Two strictly correlated electrons in a dome-shaped cloud with a Gaussian core

In continuous three-dimensional space, two electrons have a density ρ that is the sum of a part ∝ exp(−r²), holding 0.25, and a part ∝ (1 − r²/36)³ for r < 6, holding 1.75. Pairs at distance d repel with w = 1/d. V is the least mean repulsion of any plan, a joint distribution of the two positions with density ρ.

Bounds on the repulsion are rounded outwards (lower ones down, upper ones up). Gaps come from the printed numbers.

The distance is at most r₁ + r₂, with equality on opposite sides of the centre. Its mean is therefore at most ∫rρ ≈ 0.25·1.128 + 1.75·(189/64) ≈ 5.450, and as w is falling and convex, V ≥ w(∫rρ) ≥ 0.183. Placing the second electron at −r₁ gives V ≤ ∫ρ/(4r) ≤ 0.250. Convexity also makes it best to match small radii with large ones, since swapping partners brings two distances closer together whenever one pair has both larger radii. With N(r) the mean number within r, the optimal plan has N(r₁) = t and N(r₂) = 2 − t, for t uniform in (0, 1). The two radii meet at r = 2.76.

To bound its energy, cut t into K equal slices. Since w is convex, a pair's mean repulsion in a slice is at least w at its mean distance (Jensen), and at most the chord of w there, drawn across all distances that the positions' ranges allow (w at the least, if they are unbounded). For K = 5, with the chords from unrounded radii:
t | inner radius | outer radius | mean distance | repulsion ≥ | ≤
0 to 0.2 | 0 to 1.12 | 4.27 to ∞ | 0.7864 + 4.674 | 0.1831 | 0.2345
0.2 to 0.4 | 1.12 to 1.60 | 3.80 to 4.27 | 1.36 + 4.02 | 0.1858 | 0.1874
0.4 to 0.6 | 1.60 to 2.03 | 3.42 to 3.80 | 1.819 + 3.606 | 0.1843 | 0.1854
0.6 to 0.8 | 2.03 to 2.41 | 3.09 to 3.42 | 2.224 + 3.254 | 0.1825 | 0.1834
0.8 to 1 | 2.41 to 2.76 | 2.76 to 3.09 | 2.585 + 2.922 | 0.1815 | 0.1823

Averaging over the slices, with the last upper bound standing for V in gap/V:
K | V ≥ | V ≤ | gap/V | time
1 | 0.183 | 0.363 | 98% | <0.01 s
2 | 0.183 | 0.233 | 27% | <0.01 s
5 | 0.18344 | 0.19460 | 6.1% | 0.01 s
20 | 0.18350 | 0.18490 | 0.76% | 0.05 s
100 | 0.183504 | 0.183648 | 0.078% | 0.1 s
500 | 0.1835048 | 0.1835209 | 0.0088% | 0.7 s

The dual certificate is the Kantorovich potential u, with u′(r) = w′(r + f), where f is the partner's radius, and u(∞) = 0. Then u(r₁) + u(r₂) − w(d) is greatest on the plan, where it equals 0.364, so V = ∫ρu − 0.364. Uncertified values:
r | N(r) | f | w(r + f) | u(r) | u(f)
0.35 | 0.010 | 5.29 | 0.177 | 0.354 | 0.188
0.63 | 0.050 | 4.87 | 0.182 | 0.345 | 0.201
0.98 | 0.150 | 4.42 | 0.185 | 0.333 | 0.217
1.4 | 0.315 | 3.98 | 0.186 | 0.318 | 0.232
1.7 | 0.445 | 3.71 | 0.185 | 0.308 | 0.241
2 | 0.585 | 3.45 | 0.183 | 0.298 | 0.250
2.3 | 0.740 | 3.19 | 0.182 | 0.288 | 0.259
2.6 | 0.908 | 2.909 | 0.182 | 0.278 | 0.268
2.8 | 1.026 | 2.71 | 0.181 | 0.271 | 0.274
3.3 | 1.327 | 2.17 | 0.183 | 0.255 | 0.292
3.8 | 1.602 | 1.595 | 0.185 | 0.238 | 0.312
4.4 | 1.844 | 0.995 | 0.185 | 0.217 | 0.332